Consistent marginals for the spin-1 Heisenberg cross-coupled ladder with single-ion anisotropy

Each cell n ∈ ℤ has spins aₙ and bₙ of length 1 (ħ = 1), and

H = Σₙ [aₙ·aₙ₊₁ + bₙ·bₙ₊₁ + 0.5 aₙ·bₙ + aₙ·bₙ₊₁ + bₙ·aₙ₊₁ + 0.25 [(aᶻₙ)² + (bᶻₙ)²]].

Bound the ground-state energy per cell, e, by requiring a cluster's density matrix to look translation invariant.

Gaps and percentages come from the printed, rounded numbers, unless stated otherwise.

On the consecutive sites a₁, b₁, a₂, b₂, a₃ (written a₁…a₃), sharing each term equally among its copies gives

K = (1/2) (a₁·a₂ + a₂·a₃ + b₁·a₂ + b₂·a₃) + b₁·b₂ + (1/4) (a₁·b₁ + a₂·b₂) + a₁·b₂ + (1/12) [(aᶻ₁)² + (aᶻ₂)² + (aᶻ₃)²] + (1/8) [(bᶻ₁)² + (bᶻ₂)²],

whose translates add up to H. The lowest sectors of K begin at −4.61911 for total Sᶻ = 0 (51 states), −4.538 for ±1 (45) and −3.451 for ±2 (30). So e ≥ −4.6192 (bounds are verified and rounded outwards). Averaged over translations, the true state has the same reduced density matrix (marginal) on a₁b₁a₂ and a₂b₂a₃, and minimizing ⟨K⟩ under that condition raises the bound to −4.5479. To see what matters, each row below requires one more operator to have the same mean on all its copies in the cluster. Each was picked for its gain and simplicity, from up to 13 tried at that step.

operator | copies' means in the previous optimal density matrix | e ≥ | part of the full gain so far | lost if only this row is dropped (from unrounded values)
aᶻₙbᶻₙ | 0.06, 0.18 | −4.5884 | 43% | 14%
bₙ·aₙ₊₁ | −1.29, −1.03 | −4.5621 | 80% | 14%
aˣₙ(bᶻₙ)²aˣₙ₊₁ + aʸₙ(bᶻₙ)²aʸₙ₊₁ | −0.53, −0.65 | −4.5533 | 92% | 9%
(aᶻₙ)² | 0.589, 0.606, 0.568 | −4.5517 | 95% | 3%
aₙ·bₙ | 0.985, 0.978 | −4.5506 | 96% | 3%
aᶻₙaᶻₙ₊₁ | −0.374, −0.355 | −4.5493 | 98% | 2%

The multipliers of these conditions add terms that cancel between translates. Rounded, they give the certificate

K′ = 0.5 a₁·a₂ + 0.5 a₂·a₃ + b₁·b₂ + 0.7 a₁·b₁ − 0.2 a₂·b₂ + a₁·b₂ + 0.35 b₁·a₂ + 0.65 b₂·a₃ − 0.05 (aᶻ₁)² + 0.25 (aᶻ₂)² + 0.05 (aᶻ₃)² + 0.125 (bᶻ₁)² + 0.125 (bᶻ₂)² − 0.2 aᶻ₁bᶻ₁ + 0.2 aᶻ₂bᶻ₂ + 0.1 [aˣ₁(bᶻ₁)²aˣ₂ + aʸ₁(bᶻ₁)²aʸ₂] − 0.1 [aˣ₂(bᶻ₂)²aˣ₃ + aʸ₂(bᶻ₂)²aʸ₃] − 0.15 aᶻ₁aᶻ₂ + 0.15 aᶻ₂aᶻ₃.

The lowest sectors of K′ begin at −4.549 for total Sᶻ = 0, −4.5507 for ±1 and −3.599 for ±2. So e ≥ −4.5507. The last row's −4.5493 uses the multipliers before rounding, and the full −4.5479 uses all the conditions, in separate certificates.

Matrix-product states of bond dimension χ give e ≤ −3.607 (χ = 2), −3.899 (χ = 4), −3.955 (χ = 8), −3.961 (χ = 16) and −3.963 (χ = 32). The best product state found has −3.254, so the correlation energy is about 0.709. The table's three lower bounds impose no condition, equal means for the terms of H, and equal marginals. The gap from the third to −3.963 is given relative to the correlation energy.

best cluster tried of each length | states | no condition | terms of H | marginals | gap | time
a₁…b₂ | 81 | −5.175 | −5.175 | −5.175 | 171% | 0.09 s
a₁…a₃ | 243 | −4.6192 | −4.556 | −4.5479 | 82% | 0.3 s
a₁…b₃ | 729 | −4.251 | −4.206 | −4.186 | 31% | 1 s

Hence −4.186 ≤ e ≤ −3.963. The lower bound comes from the marginals on a₁…b₃, by a separate certificate that is not printed. On a₁…b₃, operators outside H close 8% of the gap left at −4.206.

uncertified mean (a selection) | optimum on 5 spins | on 6 | trial state
aₙ·aₙ₊₁ | −1.385 | −1.245 | −1.186
bₙ·bₙ₊₁ | −1.392 | −1.245 | −1.186
aₙ·bₙ | 0.984 | 0.999 | 0.999
aₙ·bₙ₊₁ | −1.385 | −1.245 | −1.186
bₙ·aₙ₊₁ | −1.185 | −1.245 | −1.186
(aᶻₙ)² | 0.606 | 0.593 | 0.562
(bᶻₙ)² | 0.622 | 0.593 | 0.562
aᶻₙbᶻₙ | 0.239 | 0.207 | 0.149

The optimum has entropy 1.55 bits on a₁…a₃ but 2.48 on a₁b₁a₂, a drop that no translation-invariant state can have. On a₁…b₃ the drop is 0.36 bits.

With coefficient g on O = (aᶻₙ)² + (bᶻₙ)², equal marginals within a₁…b₃ and freshly optimized trial states with χ ≤ 16 give:

g | e ≥ | e ≤ | product state | gap | ⟨O⟩ at the optimum | in the trial state
0.125 | −4.339 | −4.104 | −3.376 | 32% | 1.258 | 1.167
0.25 | −4.186 | −3.961 | −3.254 | 32% | 1.186 | 1.120
0.375 | −4.042 | −3.823 | −3.135 | 32% | 1.118 | 1.083
0.5 | −3.906 | −3.690 | −3.018 | 32% | 1.056 | 1.051
0.75 | −3.656 | −3.435 | −2.790 | 34% | 0.952 | 0.995